Chiral Rabi model with a Kerr term: bounds on ⟨b†b⟩

A doublet (σz = ±1, σ₊ = σ₋† = |↑⟩⟨↓|) couples to untruncated oscillators a and b. In units of a's quantum,
H = a†a + 2b†b + σz + 0.2a†²a² + 0.2(aσ₊ + a†σ₋) + 0.2(b†σ₊ + bσ₋).
Enclose ⟨b†b⟩ in the lowest of the states that H connects to |0,0,↓⟩ (no quanta in a, none in b).

Bounds are rounded outwards (lower ones down, upper ones up), and pivots are rounded down. Widths come from the printed numbers.

aσ₊ annihilates |0,0,↓⟩, and b†σ₊ and a†σ₋ alternately generate |0,0,↓⟩, |0,1,↑⟩, |1,1,↓⟩, |1,2,↑⟩, |2,2,↓⟩, …. In this chain d(n) = ⟨n|H|n⟩ and β(n) = ⟨n−1|H|n⟩², counting sites from 0.
|j,j,↓⟩: d(2j) = j + 2j − 1 + 0.2j(j−1) = 0.2j² + 2.8j − 1, β(2j) = 0.04j.
|j,j+1,↑⟩: d(2j+1) = j + 2(j+1) + 1 + 0.2j(j−1) = 0.2j² + 2.8j + 3, β(2j+1) = 0.04(j+1).
Thus d = −1, 3, 2, 6, 5.4, 9.4, 9.2, 13.2, … and β = 0, 0.04, 0.04, 0.08, 0.08, 0.12, 0.12, 0.16, ….

The lowest state is a trial state for H + εb†b, whose lowest level therefore obeys E(ε) ≤ E(0) + ε⟨b†b⟩. So E(0) is needed from above, and E(±ε) from below. The state ψ = (20, −1) has Σψ² = 401 and Σdψ² = −400 + 3 = −397, and the links subtract 2(20√0.04) ≥ 8, so ⟨H⟩ ≤ (−397 − 8)/401 ≤ −1.0099. Its own value of b†b, (1)/401 ≈ 0.00249, is no bound.

For ε = 0.05, d(2j) = 0.2j² + 2.85j − 1 and d(2j+1) = 0.2j² + 2.85j + 3.05. For any weight q > 0, a link can lower the energy by at most qψ(n)² + (β/q)ψ(n−1)², by a completed square. So H ≥ diag R, with R(n) = d(n) − q(n) − β(n+1)/q(n+1) and q(0) = 0. The weights q(2j) = 2.5j and q(2j+1) = 2.5(j+1) give
R(2j) = 0.2j² + 2.85j − 1 − 2.5j − 0.016 = 0.2j² + 0.35j − 1.016,
R(2j+1) = 0.2j² + 2.85j + 3.05 − 2.5(j+1) − 0.016 = 0.2j² + 0.35j + 0.534.
Beyond site 3, R(n) ≥ R(4) = 0.484 ≥ x = −1.01, so there the pivots of H − x, eliminated inwards by p(n) = d(n) − x − β(n+1)/p(n+1), are at least q(n). From q(4) = 5, rounding down:
p(3): 7.11 − 0.08/5 → 7.094
p(2): 3.06 − 0.08/7.094 → 3.0487
p(1): 4.06 − 0.04/3.0487 → 4.0468
p(0): 0.01 − 0.04/4.0468 → 0.0001
All are positive, so E(0.05) ≥ −1.01.

For ε = −0.05, d(2j) = 0.2j² + 2.75j − 1 and d(2j+1) = 0.2j² + 2.75j + 2.95. The same q gives R(2j) = 0.2j² + 0.25j − 1.016 and R(2j+1) = 0.2j² + 0.25j + 0.434. Beyond site 3, R(n) ≥ R(4) = 0.284 ≥ x = −1.0103, and from q(4) = 5:
p(3): 6.9103 − 0.08/5 → 6.8943
p(2): 2.9603 − 0.08/6.8943 → 2.9486
p(1): 3.9603 − 0.04/2.9486 → 3.9467
p(0): 0.0103 − 0.04/3.9467 → 0.0001
So E(−0.05) ≥ −1.0103.

Hence ⟨b†b⟩ ≥ (−1.01 + 1.0099)/0.05 = −0.002 (which is trivial) and ⟨b†b⟩ ≤ (−1.0099 + 1.0103)/0.05 = 0.008. With more digits in the energies, and ⟨b†b⟩ ≈ 0.00251 as the scale:
last site kept | ε | lower | upper | width/⟨b†b⟩
1 | ±0.1 | 0.00204 | 0.00297 | 0.37
1 | ±0.01 | −0.0015 | 0.0065 | 3.2
1 | ±0.001 | −0.038 | 0.043 | 32
3 | ±0.1 | 0.00244 | 0.00258 | 0.056
3 | ±0.01 | 0.002502 | 0.002516 | 0.0056
3 | ±0.001 | 0.0025080 | 0.0025101 | 8.4e-4
5 | ±0.1 | 0.00244 | 0.00258 | 0.056
5 | ±0.01 | 0.002502 | 0.002516 | 0.0056
5 | ±0.001 | 0.0025083 | 0.0025098 | 6.0e-4

The curvature −E″(0) ≈ 0.0013 adds about 0.0013|ε| to the width at small ε, while errors in the energies are divided by |ε|. From the row with last site 5 and ε = ±0.001, 0.0025083 ≤ ⟨b†b⟩ ≤ 0.0025098.